Be³⁺ beside a point charge of −3 at a separation of 1: a lower bound from the local energy, built term by term

An electron moves around two fixed point charges on the z axis: A, of charge 4, at z = −0.5, and B, of charge −3, at z = 0.5. Its distances are a from A and b from B. E is the ground-state energy. In atomic units, without the constant Coulomb energy between A and B,
  H = −∇²/2 + V, with V = 3/b − 4/a.
A large variational calculation gives E ≈ −5.07836 (computed), and the continuum starts at 0. The task is to prove a lower bound without a basis set.

Use the prolate spheroidal coordinates λ = a + b and μ = a − b, and let p = λ² − μ², so that λ ≥ 1, −1 ≤ μ ≤ 1 and V = 14μ/p − 2λ/p. The lowest state is unique and has no nodes, so it is a function of λ and μ. With Δ = ∇²,
  |∇λ|² = 4(λ² − 1)/p, |∇μ|² = 4(1 − μ²)/p, ∇λ·∇μ = 0, Δλ = 8λ/p, Δμ = −8μ/p.

The local energy of φ = exp(−S) is
  W = Hφ/φ = V + ΔS/2 − |∇S|²/2.
For any state ψ of this form, integration by parts gives ⟨ψ|H − W|ψ⟩ = ∫|∇ψ − ψ∇φ/φ|²/2 ≥ 0, so E ≥ inf W (Barta's inequality). Here S must be finite inside the region. It may have cusps, but no kink across a surface, which would add a delta function to W. W is concave in the coefficients of S, so optimizing them is a convex problem with one constraint for each configuration, and only a few constraints are active. Adding a multiple of f to S changes W at the rate Δf/2 − ∇S·∇f. It can raise the best bound by at most its coefficient times the sum of these rates, weighted by the active constraints' Lagrange multipliers. Limits are for ε → 0⁺. Where W diverges, the constraint is that its leading coefficient is not negative, and the rates are those of that coefficient. The rates use the printed coefficients. Multipliers and optimized values are only computed. The multipliers add up to 1, apart from those where W diverges, and negligible ones are left out. “Proved” means that W ≥ the bound, with its denominators cleared, was verified rigorously for all configurations by Bernstein subdivision. Proved bounds are rounded down, and the gaps and their percentages come from the bounds and E as printed.

Start with S = αλ + βμ, for which
  W = −2α²(λ² − 1)/p − 2β²(1 − μ²)/p + 2(2α − 1)λ/p + 2(7 − 2β)μ/p.
With β = 2.2 and α = 1.82, E ≥ −6.63 is proved, which leaves a gap of 1.6 to the computed E.
At the optimum, the active constraints are:
  (1) λ = 1/ε + 1, μ = 1 (far away, on the axis, on the side of B): W → −2α², multiplier 0.6
  (2) λ = 1, μ = −0.8 (between A and B, 0.10 from A): W = −2β² + 100α/9 + 80β/9 − 110/3, multiplier 0.4
Constraint (2) lies on λ = 1, where
  W = −2β² + 2(2α − 1)/(1 − μ²) + 2(7 − 2β)μ/(1 − μ²).

Each new term comes from a scan of simple ones, with constants sized from the variational wave function. Every candidate in turn is added, with all the coefficients roughly optimized, and one is picked by how much of the gap it closes, with a penalty for a long Δf. The other candidates shown are sampled afterwards, favouring those that gain, but leaving out any that beat it or nearly tie. Pairs of the candidates shown are tried too, though some may be skipped. A pair is kept only if it looks clearly better than those tried that include the term picked and have no tiny coefficient. The search also tries dropping a term that it added earlier, or changing any constant in it. These tries are reported only when they are adopted.

Round 1. About 50 candidates are tried for a term γf, including these:
  f = ln(2 + μ²), Δf = (8(1 − 3μ²)/(2 + μ²) + 16(μ⁴ − μ²)/(2 + μ²)²)/p.
  f = ln(1 + λ²), Δf = (8(3λ² − 1)/(1 + λ²) + 16(λ² − λ⁴)/(1 + λ²)²)/p.
  f = μ³, Δf = 24(μ − 2μ³)/p.
  f = μ⁴/λ², Δf = 24(2μ²/λ² − μ⁴/λ⁴ − 3μ⁴/λ²)/p.
  f = ln(2 + λ), Δf = (8λ/(2 + λ) − 4(λ² − 1)/(2 + λ)²)/p.
With all the coefficients optimized again:
  f | rates at (1), (2) | weighted sum | best γ | bound
  ln(2 + μ²) | 0, 0.73 | 0.29 | 0.42 | −6.47
  ln(1 + λ²) | 0, 11 | 4.4 | 0.50 | −5.34
  μ³ | 0, −9.4 | −3.8 | −0.032 | −6.50
  μ⁴/λ² | 0, 6.1 | 2.4 | 0.012 | −6.57
  ln(2 + λ) | 0, 3.7 | 1.5 | 1.3 | −5.26
Keep ln(2 + λ), so that S = αλ + βμ + γ ln(2 + λ).
With γ = 1.3, β = 2.1 and α = 1.51, E ≥ −5.27 is proved, which leaves a gap of 0.19.
At the optimum, the active constraints are:
  (1) λ = 1.55, μ = −0.79 (0.38 from A): multiplier 0.81
  (2) λ = 1, μ = −0.79 (between A and B, 0.11 from A): multiplier 0.19

Round 2. About 40 candidates are tried for a term δf, including these:
  f = 1/(3 − μ), Δf = (8(1 − μ²)/(3 − μ)³ − 8μ/(3 − μ)²)/p.
  f = ln(2 + λ − μ), Δf = (8(λ + μ)/(2 + λ − μ) + 4(μ² − λ²)/(2 + λ − μ)²)/p.
  f = 1/λ, Δf = −8/(λ³p).
  f = ln(1.5 − μ), Δf = (8μ/(1.5 − μ) − 4(1 − μ²)/(1.5 − μ)²)/p.
  f = μ²/(5 + λ), Δf = (8(1 − 3μ²)/(5 + λ) − 8λμ²/(5 + λ)² + 8μ²(λ² − 1)/(5 + λ)³)/p.
  f = μ⁵, Δf = 40(2μ³ − 3μ⁵)/p.
  f = μ/λ, Δf = −8(μ/λ³ + μ/λ)/p.
With all the coefficients optimized again:
  f | rates at (1), (2) | weighted sum | best δ | bound
  1/(3 − μ) | 0.016, 0.074 | 0.027 | 6.6 | −5.093
  ln(2 + λ − μ) | −0.667, 2.67 | −0.033 | −0.79 | −5.241
  1/λ | 1.9, −11 | −0.55 | −0.018 | −5.255
  ln(1.5 − μ) | −0.081, −0.38 | −0.14 | −1.3 | −5.089
  μ²/(5 + λ) | 0.17, 0.48 | 0.23 | 0.52 | −5.161
  μ⁵ | −4.2, −20 | −7.2 | −0.012 | −5.190
  μ/λ | −1.5, 8.4 | 0.38 | 0.022 | −5.256
Keep ln(1.5 − μ), so that S = αλ + βμ + γ ln(2 + λ) + δ ln(1.5 − μ).
With δ = −1.29, γ = 1.27, β = 1.5731 and α = 1.4876, E ≥ −5.0888 is proved, which leaves a gap of 0.010.
At the optimum, the active constraints are:
  (1) λ = 1.56, μ = −0.56 (0.50 from A): multiplier 0.85
  (2) λ = 1.55, μ = −1 (on the axis, 0.28 from A): multiplier 0.09
  (3) λ = 1, μ = −0.57 (between A and B, 0.22 from A): multiplier 0.06
  (4) λ = 1, μ = ε − 1 (at A): εW → 2α + 2β + 2γ/3 − 4δ/5 − 8, multiplier 0.81
Constraint (2) lies on μ = −1, where
  W = 4γλ/((2 + λ)(λ² − 1)) − 2γ/(2 + λ)² + 2(10β − 4δ − 35)/(5(λ² − 1)) + 2(2α − 1)λ/(λ² − 1) − 2(α + γ/(2 + λ))².

Round 3. About 35 candidates are tried for a term ηf, including these:
  f = 1/λ.
  f = λ², Δf = 8(3λ² − 1)/p. It makes ε²W → −8η² at λ = 1/ε + 1, μ = 0, so η = 0.
  f = μ³.
  f = λ/(0.5 + λ), Δf = 16(2 + λ)/((1 + 2λ)³(λ² − μ²)).
  f = μ²/(5 + λ).
  f = ln(2 + μ), Δf = (4(μ² − 1)/(2 + μ)² − 8μ/(2 + μ))/p.
With all the coefficients optimized again:
  f | rates at (1), (2), (3), (4) | weighted sum | best η | bound
  1/λ | 1.6, 2.3, −5.9, −2 | −0.41 | −0.017 | −5.0820
  μ³ | −3.9, 8.6, −12, 6 | 1.6 | 0.0012 | −5.0872
  λ/(0.5 + λ) | −0.396, −0.584, 1.32, 0.444 | 0.050 | 0.15 | −5.0813
  μ²/(5 + λ) | 0.52, −0.79, 1.6, −0.72 | −0.12 | no gain (meaning under about 1% of what is left to gain)
  ln(2 + μ) | −1.56, 2.85, −4.76, 2 | 0.26 | 0.0073 | −5.0875
Keep λ/(0.5 + λ), so that S = αλ + βμ + γ ln(2 + λ) + δ ln(1.5 − μ) + ηλ/(0.5 + λ).
With η = 0.14, δ = −1.29, γ = 0.984, β = 1.57246 and α = 1.55261, E ≥ −5.0815 is proved, which leaves a gap of 0.0031.
At the optimum, the active constraints are:
  (1) λ = 1.84, μ = −0.56 (0.64 from A): multiplier 0.548
  (2) λ = 1.14, μ = −0.56 (0.29 from A): multiplier 0.31
  (3) λ = 1.14, μ = −1 (on the axis, 0.070 from A): multiplier 0.14
  (4) λ = 2, μ = −1 (on the axis, 0.50 from A): multiplier 0.002

Round 4. About 35 candidates are tried for a term ζf, including these:
  f = μ², Δf = 8(1 − 3μ²)/p.
  f = ln(0.5 + μ²), Δf = (8(1 − 3μ²)/(0.5 + μ²) + 16(μ⁴ − μ²)/(0.5 + μ²)²)/p.
  f = μ⁴/λ².
  f = μ²/(5 + λ).
  f = 1/(1.5 − μ), Δf = (8(1 − μ²)/(1.5 − μ)³ − 8μ/(1.5 − μ)²)/p.
With all the coefficients optimized again:
  f | rates at (1), (2), (3), (4) | weighted sum | best ζ | bound
  μ² | 2.3, 7.1, −27, −2.7 | −0.32 | −0.0069 | −5.07973
  ln(0.5 + μ²) | 2.0, 6.1, −18, −1.8 | 0.46 | 0.0035 | −5.07981
  μ⁴/λ² | 0.94, 6.0, −44, 0.56 | −3.8 | no gain
  μ²/(5 + λ) | 0.36, 1.1, −4.5, −0.28 | −0.092 | no gain
  1/(1.5 − μ) | −0.189, −0.589, 2.14, 0.213 | 0.014 | 0.16 | −5.07923
Keep 1/(1.5 − μ), so that S = αλ + βμ + γ ln(2 + λ) + δ ln(1.5 − μ) + ηλ/(0.5 + λ) + ζ/(1.5 − μ).
With ζ = 0.16, η = 0.145, δ = −1.1602, γ = 0.975, β = 1.59916 and α = 1.55424, E ≥ −5.07925 is proved, which leaves a gap of 0.00089.

In all, S = 1.55424λ + 1.59916μ + 0.975 ln(2 + λ) − 1.1602 ln(1.5 − μ) + 0.145λ/(0.5 + λ) + 0.16/(1.5 − μ)
gives E ≥ −5.07925. The gap is 0.057% of the first one, and 0.018% of the binding energy. Optimized, all the terms give −5.07923, and leaving out one that was added earlier would give:
  without ln(2 + λ): −5.28
  without ln(1.5 − μ): −5.167
  without λ/(0.5 + λ): −5.0865